Three-index conditions on a few orbitals: 6-cyanofulvene (C₇H₅N), (8e, 8o)

The model geometry is planar Cs, with these bond lengths in Å: C1–C2 1.34; C1–C5 1.46; C2–C3 1.46; C3–C4 1.34; C4–C5 1.46; C5–C6 1.35; C6–C7 1.40; C7–N 1.15; C1–H1 1.07; C2–H2 1.07; C3–H3 1.07; C4–H4 1.07; C6–H5 1.09. Angles: C6–C7–N 180°, C4–C5–C1 106°, C6–C5–C1 127°, C2–C1–C5 108°, C7–C6–C5 123°, H1–C1–C5 124°, H4–C4–C5 124°, H5–C6–C5 121°, H2–C2–C1 127°, H3–C3–C4 127°. Dihedral: C7–C6–C5–C1 0°. H is the Coulomb Hamiltonian of 8 electrons in the 8 natural orbitals of a ¹A′ CASSCF/6-31G solution, with 23 inner orbitals (20 a′, 3 a″) kept full. This finite model is defined by its integrals in double precision, and its lower bounds say nothing about the continuum.

Orbitals (Cs labels; main atomic weights):
1 (a′): σ(C–C, C–H); C4 2s 22%, C3 2s 21%, C3 2p 18%
2 (a′): σ(C3–H3, C4–H4); H4 1s 23%, H3 1s 22%, C4 2p 20%
3 (a′): σ(C3–C4, C3–H3); C3 2p 39%, C4 2p 36%
4 (a″): π(C3–C4); C4 2p 49%, C3 2p 46%
5 (a″): π*(C3–C4); C3 2p 48%, C4 2p 45%
6 (a′): σ*(C–C, C–H); C4 2s 27%, C3 2s 26%, C3/C4 2p 24%
7 (a′): σ*(C3–H3, C4–H4); H3 1s 30%, H4 1s 26%, C3 2p 12%
8 (a′): σ*(C–C, C–H); C4 2p 32%, C3 2p 31%, H4 1s 17%

The determinant Φ with occupations |22220000⟩ lies at −322.2436 hartree. E is H's lowest singlet eigenvalue, in millihartree (mEh) from there, and −E will be called the correlation energy. On which orbitals must T1 and T2′ be imposed to mend the DQG lower bound?

Energy bounds are rounded outwards (lower ones down, upper ones up). The gaps and percentages that follow come from the printed numbers.

⟨H⟩ is linear in the one- and two-electron density matrices (the moments), so its minimum under conditions that every state obeys is a lower bound, here certified in interval arithmetic. The minimizing moments are called the optimum. With annihilators a, occupations n = a†a and their total N, ⟨B†B⟩ ≥ 0 for any linear combination B of monomials aa (D), a†a† (Q) or a†a (G). For aaa (T1) or a†aa (T2), the three-electron terms cancel in ⟨B†B + BB†⟩ ≥ 0. T2′ is ⟨B†B + CC†⟩ ≥ 0, where C is of type a†aa and B adds single annihilators to it. The moments are spin-invariant, and obey the sum rules ⟨X(N − 8)⟩ = ⟨XS_z⟩ = 0 for X = 1 or a†a.

Full CI (924 ¹A′ functions) gives a state Ψ with the leading weights |22220000⟩ 0.936, |22202000⟩ 0.029, |12211100⟩ 0.0050, |22111001⟩ 0.0041, |21120011⟩ 0.0034, |11220110⟩ 0.0024 and occupations 1.984, 1.981, 1.979, 1.926, 0.074, 0.021, 0.019, 0.016. Ψ proves E ≤ −95.924 and is numerically exact, so a lower bound's gap to that is its own slack. DQG gives E ≥ −105.95 in 0.8 s, a gap of 10.026 mEh, or 10% of the correlation energy.

Restricted to k orbitals, T1 and T2′ are matrices with one row for each operator, or k(2k² − k + 1) spin-adapted rows. The DQG optimum, with (uncertified) occupations 1.980, 1.977, 1.978, 1.916, 0.085, 0.022, 0.023, 0.019, violates them by over 10⁻⁵ on 1 of the 28 pairs, 22 of the 56 triples and 60 of the 70 quadruples of orbitals. An eigenvalue is the least value of a condition's mean square over B with coefficients of norm 1. Each line below adds the conditions on one of the most violated sets to DQG, or on all sets of a size at once, as separate matrices.
orbitals | rows | lowest eigenvalue | E ≥ | DQG gap closed
{4,5} | 14 | −0.00002 | −105.95 | 0%
{3,7,8} | 48 | −0.0016 | −105.89 | 0.6%
{4,5,7} | 48 | −0.0014 | −105.93 | 0.2%
{1,5,6} | 48 | −0.0013 | −105.93 | 0.2%
{2,4,5,7} | 116 | −0.0042 | −105.50 | 4.5%
{3,4,5,8} | 116 | −0.0033 | −105.70 | 2.5%
{1,4,5,6} | 116 | −0.0028 | −105.68 | 2.7%
{3,6,7,8} | 116 | −0.0023 | −105.72 | 2.3%
all pairs | 392 | – | −105.95 | 0%
all triples | 2688 | – | −105.78 | 1.7%
all quadruples | 8120 | – | −104.06 | 19%

Now grow the best of those quadruples, 2 [σ(C3–H3, C4–H4)], 4 [π(C3–C4)], 5 [π*(C3–C4)] and 7 [σ*(C3–H3, C4–H4)], by adding each time the orbital that exposes the lowest eigenvalue. The DQG optimum violates T1 on the set. Take B₁ = a₄↑a₂↓a₂↑ and B₂ = a₅↓a₅↑a₄↑ (braces are anticommutators).
rounded mean of | Ψ | DQG
{B₁†, B₁} = n₂↑n₂↓n₄↑ + (1−n₂↑)(1−n₂↓)(1−n₄↑) = 1 − n₂↑ − n₂↓ − n₄↑ + n₂↑n₂↓ + n₂↑n₄↑ + n₂↓n₄↑ | 0.9501 | 0.9494
{B₂†, B₂} = n₄↑n₅↑n₅↓ + (1−n₄↑)(1−n₅↑)(1−n₅↓) | 0.0007 | 0.0000
{B₁†, B₂} = [n₄↑ + (1−n₄↑)]a†₂↑a†₂↓a₅↓a₅↑ = a†₂↑a†₂↓a₅↓a₅↑ | −0.0151 | −0.0346
In the last column B₂ has a mean square of about zero, which by Cauchy–Schwarz leaves no room for such a cross term. For B = B₁ + 17B₂, ⟨B†B + BB†⟩ = 0.9494 + 289×0.0000 − 34×0.0346 = −0.2270, against 0.6390 in Ψ.
The DQG optimum violates T2′ on the set. Take B₁ = a†₄↓a₇↑a₅↑ and B₂ = a†₇↓a₅↑a₄↑.
rounded mean of | Ψ | DQG
{B₁†, B₁} = (1−n₄↓)n₅↑n₇↑ + n₄↓(1−n₅↑)(1−n₇↑) = n₄↓ − n₄↓n₅↑ − n₄↓n₇↑ + n₅↑n₇↑ | 0.9491 | 0.9483
{B₂†, B₂} = n₄↑n₅↑(1−n₇↓) + (1−n₄↑)(1−n₅↑)n₇↓ | 0.0014 | 0.0004
{B₁†, B₂} = [n₅↑ + (1−n₅↑)]a†₇↑a†₇↓a₄↓a₄↑ = a†₇↑a†₇↓a₄↓a₄↑ | −0.0048 | 0.0304
In the last column the cross term's size exceeds the Cauchy–Schwarz limit √(0.9483×0.0004) = 0.0195. For B = B₁ − 21B₂, ⟨B†B + BB†⟩ = 0.9483 + 441×0.0004 − 42×0.0304 = −0.1521, against 1.7681 in Ψ. With 116 rows on {2,4,5,7} (0.8 s), E ≥ −105.50: 4.5% of the DQG gap is closed.

Adding orbital 1, 3, 6 or 8 would expose an eigenvalue of −0.0015, −0.0020, −0.0030 or −0.0011, so 6 [σ*(C–C, C–H)] is next. The previous optimum violates T1 on the enlarged set. Take B₁ = a₄↑a₂↓a₂↑, B₂ = a₆↓a₆↑a₄↑ and B₃ = a₅↓a₅↑a₄↑.
rounded mean of | Ψ | optimum
{B₁†, B₁} = n₂↑n₂↓n₄↑ + (1−n₂↑)(1−n₂↓)(1−n₄↑) = 1 − n₂↑ − n₂↓ − n₄↑ + n₂↑n₂↓ + n₂↑n₄↑ + n₂↓n₄↑ | 0.95012 | 0.94728
{B₂†, B₂} = n₄↑n₆↑n₆↓ + (1−n₄↑)(1−n₆↑)(1−n₆↓) | 0.03521 | 0.03811
{B₃†, B₃} = n₄↑n₅↑n₅↓ + (1−n₄↑)(1−n₅↑)(1−n₅↓) | 0.00073 | 0.00092
{B₁†, B₂} = [n₄↑ + (1−n₄↑)]a†₂↑a†₂↓a₆↓a₆↑ = a†₂↑a†₂↓a₆↓a₆↑ | −0.02830 | −0.03428
{B₁†, B₃} = [n₄↑ + (1−n₄↑)]a†₂↑a†₂↓a₅↓a₅↑ = a†₂↑a†₂↓a₅↓a₅↑ | −0.01508 | −0.02622
{B₂†, B₃} = [n₄↑ + (1−n₄↑)]a†₆↑a†₆↓a₅↓a₅↑ = a†₆↑a†₆↓a₅↓a₅↑ | 0.00356 | 0.00439
For B = B₁ − 3B₂ + 32B₃, the last column gives ⟨B†B + BB†⟩ = 0.94728 + 9×0.03811 + 1024×0.00092 + 6×0.03428 − 64×0.02622 − 192×0.00439 = −0.08293, against 0.53569 in Ψ.
The previous optimum violates T2′ on the enlarged set. Take B₁ = a†₅↓a₆↑a₄↑ and B₂ = a†₆↓a₅↑a₄↑.
rounded mean of | Ψ | optimum
{B₁†, B₁} = n₄↑(1−n₅↓)n₆↑ + (1−n₄↑)n₅↓(1−n₆↑) = n₅↓ − n₄↑n₅↓ + n₄↑n₆↑ − n₅↓n₆↑ | 0.0362 | 0.0364
{B₂†, B₂} = n₄↑n₅↑(1−n₆↓) + (1−n₄↑)(1−n₅↑)n₆↓ | 0.0013 | 0.0001
{B₁†, B₂} = −[n₄↑ + (1−n₄↑)]a†₆↑a†₆↓a₅↓a₅↑ = −a†₆↑a†₆↓a₅↓a₅↑ | −0.0036 | −0.0044
In the last column the cross term's size exceeds the Cauchy–Schwarz limit √(0.0364×0.0001) = 0.0019. For B = B₁ + 6B₂, ⟨B†B + BB†⟩ = 0.0364 + 36×0.0001 − 12×0.0044 = −0.0128, against 0.0398 in Ψ. With 230 rows on {2,4,5,6,7} (1.1 s), E ≥ −105.16: 7.9% of the DQG gap is closed.

Adding orbital 1, 3 or 8 would expose an eigenvalue of −0.0028, −0.0024 or −0.0025, so 1 [σ(C–C, C–H)] is next. The previous optimum violates T1 on the enlarged set. Take B₁ = a₂↓a₂↑a₁↑ and B₂ = a₆↓a₆↑a₁↑.
rounded mean of | Ψ | optimum
{B₁†, B₁} = n₁↑n₂↑n₂↓ + (1−n₁↑)(1−n₂↑)(1−n₂↓) = 1 − n₁↑ − n₂↑ − n₂↓ + n₁↑n₂↑ + n₁↑n₂↓ + n₂↑n₂↓ | 0.9792 | 0.9784
{B₂†, B₂} = n₁↑n₆↑n₆↓ + (1−n₁↑)(1−n₆↑)(1−n₆↓) | 0.0030 | 0.0005
{B₁†, B₂} = [n₁↑ + (1−n₁↑)]a†₂↑a†₂↓a₆↓a₆↑ = a†₂↑a†₂↓a₆↓a₆↑ | −0.0283 | −0.0337
In the last column the cross term's size exceeds the Cauchy–Schwarz limit √(0.9784×0.0005) = 0.0221. For B = B₁ + 20B₂, ⟨B†B + BB†⟩ = 0.9784 + 400×0.0005 − 40×0.0337 = −0.1696, against 1.0472 in Ψ.
The previous optimum violates T2′ on the enlarged set. Take B₁ = a†₇↓a₅↑a₁↑, B₂ = a†₆↓a₇↑a₄↑ and B₃ = a†₇↓a₆↑a₄↑, with {B₁†, B₂} = 0.
rounded mean of | Ψ | optimum
{B₁†, B₁} = n₁↑n₅↑(1−n₇↓) + (1−n₁↑)(1−n₅↑)n₇↓ = n₇↓ + n₁↑n₅↑ − n₁↑n₇↓ − n₅↑n₇↓ | 0.0358 | 0.0375
{B₂†, B₂} = n₄↑(1−n₆↓)n₇↑ + (1−n₄↑)n₆↓(1−n₇↑) | 0.0095 | 0.0081
{B₃†, B₃} = n₄↑n₆↑(1−n₇↓) + (1−n₄↑)(1−n₆↑)n₇↓ | 0.0072 | 0.0048
{B₁†, B₃} = [(1−n₇↓) + n₇↓]a†₁↑a†₅↑a₆↑a₄↑ = a†₁↑a†₅↑a₆↑a₄↑ | 0.0104 | 0.0128
{B₂†, B₃} = −[n₄↑ + (1−n₄↑)]a†₇↑a†₇↓a₆↓a₆↑ = −a†₇↑a†₇↓a₆↓a₆↑ | −0.0024 | −0.0030
For B = B₁ − B₂ − 3B₃, the last column gives ⟨B†B + BB†⟩ = 0.0375 + 0.0081 + 9×0.0048 − 6×0.0128 − 6×0.0030 = −0.0060, against 0.0333 in Ψ. With 402 rows on {1,2,4,5,6,7} (1.9 s), E ≥ −104.17: 18% of the DQG gap is closed.

Adding orbital 3 or 8 would expose an eigenvalue of −0.0034 or −0.0034, so 8 [σ*(C–C, C–H)] is next. With 644 rows on {1,2,4,5,6,7,8} (4.0 s), E ≥ −101.79: 41% of the DQG gap is closed.

Orbital 3 [σ(C3–C4, C3–H3)] comes last. With 968 rows on {1,2,3,4,5,6,7,8} (11 s), E ≥ −96.172: 98% of the DQG gap is closed, and 0.248 mEh (0.26% of the correlation energy) is left.